Ground-state bootstrap of a chain of double wells

On the whole of ℝ³, with ħ = 1, H = ½(p_x² + p_y² + p_z²) + V and
  V = −(x² + y² + z²) + (x⁴ + y⁴ + z⁴) − yz + (x − y)².
Bound the ground energy E₀ on both sides.

Bounds, including derived ones, are rounded outwards (lower ones down, upper ones up). Widths, growth factors and percentages come from the printed numbers, and keep two significant digits.

Expanded, V = x⁴ + y⁴ + z⁴ − 2xy − yz − z². The ground state is invariant under (x, y, z) → (−x, −y, −z). The partial derivatives of V are
  V_x = 4x³ − 2y
  V_y = 4y³ − 2x − z
  V_z = 4z³ − y − 2z
Stationarity, ⟨[H, O]⟩ = 0, gives
  O = xp_x: ⟨p_x²⟩ = 4⟨x⁴⟩ − 2⟨xy⟩
  O = yp_y: ⟨p_y²⟩ = 4⟨y⁴⟩ − 2⟨xy⟩ − ⟨yz⟩
  O = zp_z: ⟨p_z²⟩ = 4⟨z⁴⟩ − ⟨yz⟩ − 2⟨z²⟩
  O = xp_y − yp_x: −4⟨x³y⟩ + 4⟨xy³⟩ − 2⟨x²⟩ − ⟨xz⟩ + 2⟨y²⟩ = 0
  O = xp_z − zp_x: −4⟨x³z⟩ + 4⟨xz³⟩ − ⟨xy⟩ − 2⟨xz⟩ + 2⟨yz⟩ = 0
So E₀ = ⟨ε⟩, with ε = 3x⁴ + 3y⁴ + 3z⁴ − 4xy − 2yz − 2z².

Every state has ⟨O†O⟩ ≥ 0, and the ground state also has ⟨O†[H, O]⟩ ≥ 0, as O cannot lower its energy. For O = ∂_x + W, with a polynomial W, these are ⟨P⟩ ≥ 0 and ⟨N⟩ ≥ 0, where
  P = xV_x + W² − W_x, N = ½V_xx − 2WV_x + 0.5|∇W|², and likewise in the other variables.

From below:
  O = ∂_x + 1.4x − 0.7y − 0.1z: P₁ = 4x⁴ + 1.96x² − 3.96xy − 0.28xz + 0.49y² + 0.14yz + 0.01z² − 1.4
  O = ∂_y − 0.7x + 1.4y − 0.5z: P₂ = 4y⁴ + 0.49x² − 3.96xy + 0.7xz + 1.96y² − 2.4yz + 0.25z² − 1.4
  O = ∂_z − 0.1x − 0.5y + 0.9z: P₃ = 4z⁴ + 0.01x² + 0.1xy − 0.18xz + 0.25y² − 1.9yz − 1.19z² − 0.9
  ε − 0.5P₁ − 0.5P₂ − 0.5P₃ = x⁴ + y⁴ + z⁴ − 1.23x² − 0.09xy − 0.12xz − 1.35y² + 0.08yz − 1.535z² + 1.85
This equals 0.3 + vᵀGv, where the positive pivots of G's Gaussian elimination show that it is a sum of squares:
  v = (z², yz, y², xz, xy, x², 1), G = [1, 0, −0.02, 0, 0.028, −0.03, −0.7675; 0, 0.04, 0, −0.028, −0.041, −0.03, 0.04; −0.02, 0, 1, 0.041, 0, −0.03, −0.675; 0, −0.028, 0.041, 0.06, 0.03, 0, −0.06; 0.028, −0.041, 0, 0.03, 0.06, 0, −0.045; −0.03, −0.03, −0.03, 0, 0, 1, −0.615; −0.7675, 0.04, −0.675, −0.06, −0.045, −0.615, 1.55], pivots ≈ 1.0, 0.040, 1.0, 0.039, 0.017, 0.92, 0.031
Hence E₀ ≥ 0.3.

From above:
  O = ∂_x + 2.9x − 0.2y − 0.1z: N₄ = −23.2x⁴ + 1.6x³y + 0.8x³z + 6x² + 11.6xy − 0.8y² − 0.4yz + 4.23
  O = ∂_y − 0.2x + 2.8y − 0.2z: N₅ = 1.6xy³ − 22.4y⁴ + 1.6y³z − 0.8x² + 11.2xy − 1.2xz + 6y² + 5.6yz − 0.4z² + 3.96
  O = ∂_z − 0.1x − 0.2y + 2.7z: N₆ = 0.8xz³ + 1.6yz³ − 21.6z⁴ − 0.2xy − 0.4xz − 0.4y² + 4.6yz + 16.8z² + 2.67
  −ε − 0.16N₄ − 0.17N₅ − 0.16N₆ = 0.712x⁴ − 0.256x³y − 0.128x³z − 0.272xy³ − 0.128xz³ + 0.808y⁴ − 0.272y³z − 0.256yz³ + 0.456z⁴ − 0.824x² + 0.272xy + 0.268xz − 0.828y² + 0.376yz − 0.62z² − 1.7772
This equals −2.6 + vᵀGv:
  v = (z², yz, y², xz, xy, x², 1), G = [0.456, −0.128, −0.05, −0.064, 0.003, −0.03, −0.31; −0.128, 0.1, −0.136, −0.003, 0.04, −0.011, 0.188; −0.05, −0.136, 0.808, −0.04, −0.136, −0.05, −0.414; −0.064, −0.003, −0.04, 0.06, 0.011, −0.064, 0.134; 0.003, 0.04, −0.136, 0.011, 0.1, −0.128, 0.136; −0.03, −0.011, −0.05, −0.064, −0.128, 0.712, −0.412; −0.31, 0.188, −0.414, 0.134, 0.136, −0.412, 0.8228], pivots ≈ 0.46, 0.064, 0.45, 0.024, 0.059, 0.24, 0.023
Hence E₀ ≤ 2.6.

Give weight 1 to x, y and z and weight 2 to each momentum. Both conditions, for all O up to a total weight, and stationarity, for products of two such O, form a semidefinite program in the moments. Its least and greatest ⟨H⟩ bound E₀, and its duals are checked exactly. The width between the bounds is relative to the zero-point energy, E₀ − min V ≈ 2.88.

constraints | free moments | lower | upper | width | seconds
⟨V⟩ with position moments only | 21 | −1.3608 | none | — | 0.02
weight 2, without ⟨O†[H, O]⟩ ≥ 0 | 18 | 0.39 | none | — | 0.03
weight 2 (13 operators) | 18 | 0.39 | 2.51 | 0.74 | 0.05
weight 3 (32 operators) | 52 | 1.502 | 1.74 | 0.083 | 0.3
weight 4 (71 operators) | 109 | 1.52237 | 1.534 | 0.0040 | 3
weight 5 (140 operators) | 225 | 1.5225662 | 1.522610 | 1.5×10⁻⁵ | 38

Trial states give E₀ ≤ 1.68 (Hartree product) and E₀ ≤ 1.5225676 (24 oscillator states a variable). The bootstrap's upper bound passes the first at weight 4.

With constraints left out at weight 4, each bound's distance from the opposite end of the best interval, [1.5225662, 1.5225676], grows by the factor in brackets:

restriction | lower | upper
no product of two momenta | 1.5210 (×7.9) | 1.538 (×1.3)
no O above weight 2 mixes variables | 1.5201 (×12) | 1.564 (×3.6)
⟨O†[H, O]⟩ ≥ 0 only to weight 3, stationarity kept | 1.502 (×100) | 1.74 (×19)
⟨O†O⟩ only to weight 3 | 1.507 (×79) | 1.65 (×11)
no O of weight 4 acts on z | 1.511 (×59) | 1.64 (×10)

The same constraints bound other means. The further columns are uncertified.

mean of | certified at weight 4 | a loose optimum at weight 2, without ⟨O†[H, O]⟩ ≥ 0 | Hartree product state
x² | [0.3312, 0.3342] | 0.6177 | 0.29
y² | [0.3477, 0.3528] | 0.70 | 0.29
z² | [0.4027, 0.4107] | 0.78 | 0.38
xy | [0.1223, 0.1266] | 0.42 | 0 within 10⁻⁴
yz | [0.0951, 0.1032] | 0.41 | 0 within 10⁻⁴
xz | [0.0473, 0.0540] | 0.30 | 0 within 10⁻⁴
x⁴ | [0.2864, 0.2897] | 0.3816 | 0.22
p_x² | [0.9011, 0.9059] | 0.69 | 0.89

The loose optimum has ⟨x⁴⟩/⟨x²⟩² = 1.00, as if |x| took a single value, while the true ratio is in [2.564, 2.641]. The covariance of x and y is in [0.1223, 0.1266], so they are correlated. A Gaussian with variances 0.28, 0.28 and 0.34 gives E₀ ≤ 1.738, above the best upper bound by 7.5% of the zero-point energy.